The lowest band of a two-dimensional electron in a reversing magnetic field

H = −∂²/∂x² + (−i∂/∂y − A(x))² acts in the continuum plane. The field B = A′ is −2 for x < 0, −0.5 for 0 < x < 1.5 and 1 for x > 1.5, and A(0) = 0. Enclose E, the bottom of the spectrum.

Bounds are rounded outwards (lower ones down, upper ones up), and the least values of G and the parabolas' minima are rounded down. Gaps come from the printed numbers.

Here A = −2x, −½x and x − 2.25 in turn. For ψ = e^(iky)f(x), the potential for f is (A − k)², with lowest level E(k). The commutator of the two velocities gives H ≥ −B ≥ −1. Dropping the field altogether gives 0.

From above, take f = 4 + 3x − x² on −1 < x < 4, and 0 elsewhere.
x | ∫f² | ∫f′² | ∫Af² | ∫A²f²
−1 to 0 | 181/30 | 49/3 | 97/30 | 284/105
0 to 1.5 | 921/20 | 9/2 | −24993/1280 | 183429/17920
1.5 to 4 | 625/12 | 125/6 | 625/384 | 79375/5376
The best k is ⟨A⟩ ≈ −0.1408, with energy 0.4000 + 0.2660 − 0.0198, so E ≤ 0.647.

At k = −0.2, for any continuous F, expanding ∫(f′ + Ff)² ≥ 0 bounds E(k) by the least of G = F′ − F² + (A + 0.2)².
x | F | G | least
below −0.5 | −0.8 + 1.6x | 1 + 1.76x + 1.44x² | 0.462
−0.5 to −0.25 | −0.82 + 1.56x | 0.9276 + 1.7584x + 1.5664x² | 0.440
−0.25 to 0 | −0.85 + 1.44x | 0.7575 + 1.648x + 1.9264x² | 0.465
0 to 0.25 | −0.85 + 1.16x | 0.4775 + 1.772x − 1.0956x² | 0.477
0.25 to 0.5 | −0.75 + 0.76x | 0.2375 + 0.94x − 0.3276x² | 0.452
0.5 to 0.75 | −0.67 + 0.6x | 0.1911 + 0.604x − 0.11x² | 0.465
0.75 to 1 | −0.58 + 0.48x | 0.1836 + 0.3568x + 0.0196x² | 0.462
1 to 1.25 | −0.46 + 0.36x | 0.1884 + 0.1312x + 0.1204x² | 0.440
1.25 to 1.5 | −0.36 + 0.28x | 0.1904 + 0.0016x + 0.1716x² | 0.460
1.5 to 1.75 | −0.54 + 0.4x | 4.3109 − 3.668x + 0.84x² | 0.464
1.75 to 2 | −0.82 + 0.56x | 4.0901 − 3.1816x + 0.6864x² | 0.472
2 to 2.25 | −0.98 + 0.64x | 3.8821 − 2.8456x + 0.5904x² | 0.468
2.25 to 2.5 | −0.98 + 0.64x | 3.8821 − 2.8456x + 0.5904x² | 0.453
2.5 to 2.75 | −0.98 + 0.64x | 3.8821 − 2.8456x + 0.5904x² | 0.458
2.75 to 3 | −0.76 + 0.56x | 4.1849 − 3.2488x + 0.6864x² | 0.441
above 3 | −2.08 + x | 0.8761 + 0.06x | 1.056
So E(−0.2) ≥ 0.440, against an uncertified estimate of 0.549.

Outside −4.75 ≤ k ≤ 4, |A − k| ≥ 4 for 0 ≤ x ≤ 1.5. Any zero of A − k then has 2.5 magnetic lengths of uniform field on each side. Cut out with Neumann ends, that oscillator starts above 0.98|B|, and the potential is higher everywhere else, so E(k) ≥ 0.98. In between, E(k) − k² is a minimum of functions linear in k, so it's concave and lies above its chords. Fine step potentials bound E(k) at each node:
k | E(k) ≥ | parabola below E back to the last node (rounded) | its minimum
−4.75 | 19.273 | – | –
−1 | 1.047 | k² + 0.8897k + 0.9367 | 1.047 at −1
−0.3 | 0.554 | k² + 0.5957k + 0.6427 | 0.554 at −0.3
−0.19 | 0.549 | k² + 0.44455k + 0.59736 | 0.547 at −0.22
0 | 0.579 | k² + 0.3479k + 0.5790 | 0.548 at −0.17
0.3 | 0.706 | k² + 0.1233k + 0.5790 | 0.579 at 0
1 | 0.977 | k² − 0.9129k + 0.8899 | 0.681 at 0.46
1.7 | 0.999 | k² − 2.6686k + 2.6456 | 0.865 at 1.33
2.5 | 0.999 | k² − 4.2000k + 5.2490 | 0.839 at 2.10
3.2 | 0.999 | k² − 5.7000k + 8.9990 | 0.876 at 2.85
4 | 0.999 | k² − 7.2000k + 13.7990 | 0.839 at 3.60
The weakest stretch, −0.3 to −0.19, gives E ≥ 0.547.

Finite elements at k = −0.21 give E ≤ 0.549149. Adding nodes where the bound is weakest, with each E(k) bounded to five places:
nodes | weakest k | lower | gap/max abs(B) | seconds
2 | 0.67 | −11 | 5.8 | 0.9
4 | −0.28 | −0.7 | 0.62 | 1
7 | 3.25 | 0.43 | 0.060 | 2
11 | −0.22 | 0.54851 | 3.2e-4 | 4
13 | −0.21 | 0.549094 | 2.8e-5 | 4
With 13 nodes, the parabolas stay above the unrounded upper bound outside [−0.22, 0], so any minimizing k lies there.

At k = −0.21, ⟨x⟩ ≈ 1.33, ⟨(A − k)²⟩ ≈ 0.214 and E″ ≈ 1.4, and the regions hold 0.0656, 0.5108 and 0.4236 of the state (uncertified). The band dips at least 0.450 below the bulk Landau level 1.